One proton and six neutrons in the 0g9/2 shell with a Gaussian force: bounds on the lowest I = 29/2, T = 5/2 level

One proton and six neutrons occupy one j = 9/2 orbit, a finite basis of 20 states, as in the simplest model of ⁸⁷Nb on a ⁸⁰Zr core. In MeV,
H = −2 n₀ − 1.31 n₁ − 0.77 n₂ − 0.57 n₃ − 0.41 n₄ − 0.42 n₅ − 0.29 n₆ − 0.45 n₇ − 0.21 n₈ − 0.92 n₉,
where n_J counts the pairs of angular momentum J = 0, …, 9 (isospin 1 for even J, 0 for odd). The pair energies come, scaled and rounded, from an attraction ∝ exp(−r²/μ²) that is the same in all partial waves, with μ = 0.5 in units of the oscillator length. Bound E, the lowest of the two levels with total spin I = 29/2 and isospin T = 5/2.

Bounds are rounded outwards (lower ones down, upper ones up), and the certificate's collected terms down. Gaps and percentages come from the printed numbers.

⟨H⟩ depends only on the mean n_J ≥ 0, so minimizing it under any conditions that every state obeys bounds E from below. There are 7·6/2 = 21 pairs, so E ≥ 21·(−2) = −42. Written as a sum over pairs, T² fixes Y = n₀ + n₂ + n₄ + n₆ + n₈ at T(T + 1)/2 + 3·7·5/8 = 35/2. Likewise I² fixes X = 2 n₁ + 6 n₂ + 12 n₃ + 20 n₄ + 30 n₅ + 42 n₆ + 56 n₇ + 72 n₈ + 90 n₉ at I(I + 1) + 7·5·j(j + 1) = 899/4 + 3465/4 = 1091. These sum rules give −18.928, at n₀ = 121/18, n₈ = 97/9 and n₉ = 7/2.

The square of the rank-k multipole operator (k = 2, …, 9) can't be negative. Recoupled into pairs, it is G_k = 7 + 2 Σ R_k(J) n_J ≥ 0, with R_k(J) = −10(−1)^J{9/2 9/2 J; 9/2 9/2 k} (a 6j symbol). The isovector one (k ≥ 1) is G′_k = 21 + 2 (Σ_(J even) − 3 Σ_(J odd)) R_k(J) n_J ≥ 0. The SO(5) quasi-spin Casimir gives n₀ = [(7 − v)(19 − v)/4 + t(t + 1) − 35/4]/10 at seniority v and reduced isospin t. State counting allows (v, t) = (5, 3/2), so n₀ = 1/5.

Of these 19 inequalities the minimum violates six. Each step imposes the violated one that raises the bound most. Only the closest runners-up are named, and bounds come from the unrounded minima.
1. Imposing n₀ ≤ 1/5 gives E ≥ −11.238, at n₀ = 1/5, n₂ ≈ 7.12, n₈ ≈ 10.18 and n₉ = 7/2. In its place, G₃ (which was −15) would give −13.331, G₅ (which was −11) would give −13.951 and G₉ (which was −6.4) would give −16.087.
2. G₃ = 7 − (6006 n₀ + 4550 n₁ + 2093 n₂ − 555 n₃ − 2429 n₄ − 2709 n₅ − 1120 n₆ + 1568 n₇ + 2940 n₈ − 1764 n₉)/3003 is −6.27 there. Imposing G₃ ≥ 0 gives E ≥ −10.343, at n₀ = 1/5, n₂ ≈ 4.78, n₆ = 323/63, n₈ ≈ 7.39 and n₉ = 7/2. In its place, G₆ (which was −1.2) would give −11.052, G₉ (which was −1.2) would give −11.103 and G₄ (which was −0.33) would give −11.190.
3. G₆ = 7 + (858 n₀ + 130 n₁ − 416 n₂ − 160 n₃ + 328 n₄ + 104 n₅ − 365 n₆ + 247 n₇ − 75 n₈ + 9 n₉)/429 is −2.82 there. Imposing G₆ ≥ 0 gives E ≥ −10.317, at n₀ = 1/5, n₂ ≈ 4.49, n₄ ≈ 1.43, n₆ ≈ 3.29, n₈ ≈ 8.08 and n₉ = 7/2.
Now all 19 hold. For a certificate, subtract the conditions with rounded multipliers, collect terms, and give all 21 pairs the lowest coefficient:
H ≥ H − 1.014 (1/5 − n₀) − 0.145 G₃ − 0.009097 G₆ − 1.101 (Y − 35/2) − 0.008995 (X − 1091)
≥ 27.79956 − 1.81520 n₀ − 1.11105 n₁ − 1.81509 n₂ − 0.70135 n₃ − 1.81514 n₄ − 0.82286 n₅ − 1.81513 n₆ − 0.88325 n₇ − 1.81510 n₈ − 1.81492 n₉
≥ 27.79956 − 21·1.81520 ≥ −10.320. The unrounded certificate, which isn't printed, proves the stronger −10.317.
Leaving out one group at a time, the linear program falls to −11.991 without seniority, to −10.880 without the odd-rank G_k and to −10.343 without the even-rank G_k, and can spare the G′_k.

Trial states in this sector bound E from above. One of greatest G₂, with n_J ≈ 0.20, 0, 1.68, 0.40, 2.77, 0.20, 4.56, 1.03, 8.30, 1.87, gives E ≤ −8.389. The best I = 29/2, T = 5/2 vector in 4 determinants (8 ms), with n_J ≈ 0.20, 0, 1.73, 0.28, 2.77, 0.27, 4.57, 1.07, 8.23, 1.88, gives E ≤ −8.407. The best vector's excess of 1.913 MeV over −10.320 comes from the certificate's terms (multiplier times value in the unrounded state), led by 0.93195·1.07 for n₇ (52%), 0.145·2.13 for G₃ (16%), 1.11385·0.276 for n₃ (16%) and 0.99234·0.268 for n₅ (14%).

For O of the form a†a†a† (T1) or a†a†a (T2), the three-body terms of O†O + OO† ≥ 0 cancel, which leaves 49 matrix conditions on the n_J, of size ≤ 10. Step 3 violates eight, above all T2 at rank 3/2 and isospin 1/2. That one implies 40 n₀ + 30 n₁ − 36 n₂ + 23 n₃ + 92 n₄ + 25 n₅ − 4 n₆ + 45 n₇ − 21 n₈ + 13 n₉ ≥ 0, where step 3 has −159, and this cut alone gives −10.192. With all 49, a minimum (uncertified) has n_J ≈ 0.20, 0.32, 2.62, 0.00, 2.60, 0.00, 3.94, 0.44, 8.14, 2.74.
conditions | E ≥ | gap | time
sum rules | −18.928 | 588% | <1 ms
linear program | −10.317 | 107% | 2 ms
+ T1 | −10.317 | 107% | 30 ms
+ T2 | −9.475 | 60% | 80 ms
Gaps to the upper bound are shares of the 1.79 MeV spread of the pair energies. So −9.475 ≤ E ≤ −8.407 MeV, with the lower bound from the T2 row, whose own certificate isn't printed.

Nearby spins have these numbers of levels, two lower bounds and upper bound.
I | levels | linear program | + T1, T2 | E ≤
19/2 | 10 | −11.809 | −11.151 | −9.864
21/2 | 8 | −11.966 | −11.278 | −10.274
23/2 | 6 | −11.501 | −10.819 | −9.626
25/2 | 5 | −11.326 | −10.614 | −9.453
27/2 | 3 | −10.529 | −9.727 | −8.746
29/2 | 2 | −10.317 | −9.475 | −8.407
31/2 | 1 | −10.039 | −9.202 | −8.000
33/2 | 1 | −9.742 | −8.904 | −7.932
A further trial vector, of unrestricted spin, puts the lowest T = 5/2 level at or below −11.599. Run on all 17 possible spins, listed or not, the linear program leaves I ≤ 21/2 for it, the least bound among the rest being −11.501 at I = 23/2. Adding T1 and T2 leaves I ≤ 15/2, the least bound among the rest being −11.597 at I = 17/2.